An exciton in a spherical nanocrystal with an ionized donor

An electron (1) and a hole (2) have the mass ratio m₂/m₁ = 1. In excitonic units, without image forces, H = −0.25∇₁² − 0.25∇₂² − 1/r₁ + 1/r₂ − 1/r₁₂, in the continuum ball r < 0.5, with ψ = 0 at its wall. Enclose E, the lowest L = 0 level.

Bounds are rounded outwards (lower ones, floors and orbital energies down, and upper ones and Ritz values up). Gaps and differences come from the printed numbers.

With T₁ and T₂ the kinetic terms, 0.2T₁ + 0.01T₂ − 1/r₁₂ is hydrogen-like with 1/μ = 0.105, so it's at least −μ/2 ≥ −4.77. The rest, with 0.8T₁ and 0.99T₂, has independent particles. Their orbitals, bounded by local energies and named as in hydrogen, put floors under the first levels. The last column is an estimate from above, from the largest basis below.
level | orbitals | their energies | floor | Ritz value
1 | 1s 1s | 2.70, 14.44 | 12.37 | 15.58
2 | 2p 2p | 12.39, 23.65 | 31.27 | 36.41
3 | 2s 1s | 25.21, 14.44 | 34.88 | 44.08
4 | 1s 2s | 2.70, 45.19 | 43.12 | 46.67
5 | 3d 3d | 23.28, 36.13 | 54.64 | 62.63
Given a floor ρ under level 2, Temple's inequality is E ≥ ⟨H⟩ − variance/(ρ − ⟨H⟩) for ⟨H⟩ < ρ. Lehmann's method optimizes it, and can use any later floor that exceeds the previous level's Ritz value, as at levels 2 and 5.

Let x₁, x₂ and x₁₂ be the distances in units of the radius. Trial functions are (1 − x₁)(1 − x₂) times a polynomial Q in them.
Q = 1 has, in the unit ball, ⟨−½∇₁²⟩ = 5, ⟨−½∇₂²⟩ = 5, ⟨1/x₁⟩ = 5/2, ⟨1/x₂⟩ = 5/2 and ⟨1/x₁₂⟩ = 25/14. In H these count 2, 2, −2, 2 and −2 times. So ⟨H⟩ ≈ 10.000 + 10.000 − 5.000 + 5.000 − 3.571, and E ≤ 16.43. With variance 76.99, Temple subtracts 76.99/14.84: E ≥ 11.24, which is weaker than level 1's floor.
Q = 3 − x₁ + x₂ − x₁₂ has ⟨−½∇₁²⟩ = 13321/2509, ⟨−½∇₂²⟩ = 12650/2509, ⟨1/x₁⟩ = 7126/2509, ⟨1/x₂⟩ = 6052/2509 and ⟨1/x₁₂⟩ = 15079/7527. So ⟨H⟩ ≈ 10.619 + 10.084 − 5.680 + 4.824 − 4.007, and E ≤ 15.84. With variance 35.20, Temple subtracts 35.20/15.43: E ≥ 13.55.
Q = 20 + 41x₂ − 12x₁₂ − 7x₁² − 7x₁x₂ − 25x₂² + 2x₁x₁₂ − 3x₂x₁₂ + 4x₁₂² has ⟨−½∇₁²⟩ ≈ 5.16814, ⟨−½∇₂²⟩ ≈ 5.01279, ⟨1/x₁⟩ ≈ 2.75448, ⟨1/x₂⟩ ≈ 2.29992 and ⟨1/x₁₂⟩ ≈ 1.93643. So ⟨H⟩ ≈ 10.336 + 10.026 − 5.509 + 4.600 − 3.873, and E ≤ 15.58. With variance 1.467, Temple subtracts 1.467/15.69: E ≥ 15.48.

All Q up to a given degree, with gaps relative to ⟨1/r₁₂⟩ ≈ 3.88:
degree | functions | level whose floor is used | Lehmann lower | Ritz upper | relative gap | seconds, given the integrals
0 | 1 | 2 | 11.2 | 16.43 | 1.3 | 0.007
1 | 4 | 2 | 14.0 | 15.80 | 0.46 | 0.01
2 | 10 | 2 | 15.526 | 15.5793 | 0.014 | 0.01
3 | 20 | 5 | 15.5711 | 15.57436 | 8.4e-4 | 0.01
4 | 35 | 5 | 15.57370 | 15.573875 | 4.5e-5 | 0.01
5 | 56 | 5 | 15.573834 | 15.5738585 | 6.3e-6 | 0.02
7 | 120 | 5 | 15.5738548 | 15.57385690 | 5.4e-7 | 0.03
9 | 220 | 5 | 15.57385648 | 15.57385683 | 9.0e-8 | 0.05
The first of these printed bounds to beat the floor 12.37 is at degree 1.

At degree 5, keeping only some powers of x₁₂, with the best Ritz value standing for E:
powers | functions | Lehmann | Ritz | E − Lehmann | Ritz − E
0 only | 21 | 15.31 | 15.69 | 0.26 | 0.12
0, 2, 4 | 34 | 15.48 | 15.589 | 0.094 | 0.015
0, 1 | 36 | 15.558 | 15.5782 | 0.016 | 0.0043

The best function's kinetic energies are 10.33 and 10.02, and the central charge contributes −5.501 and 4.605 (uncertified). As the radius varies:
radius | lower | upper
0.3 | 48.2912 | 48.2913
0.4 | 25.7876 | 25.7877
0.5 | 15.5738 | 15.5739
0.6 | 10.1342 | 10.1343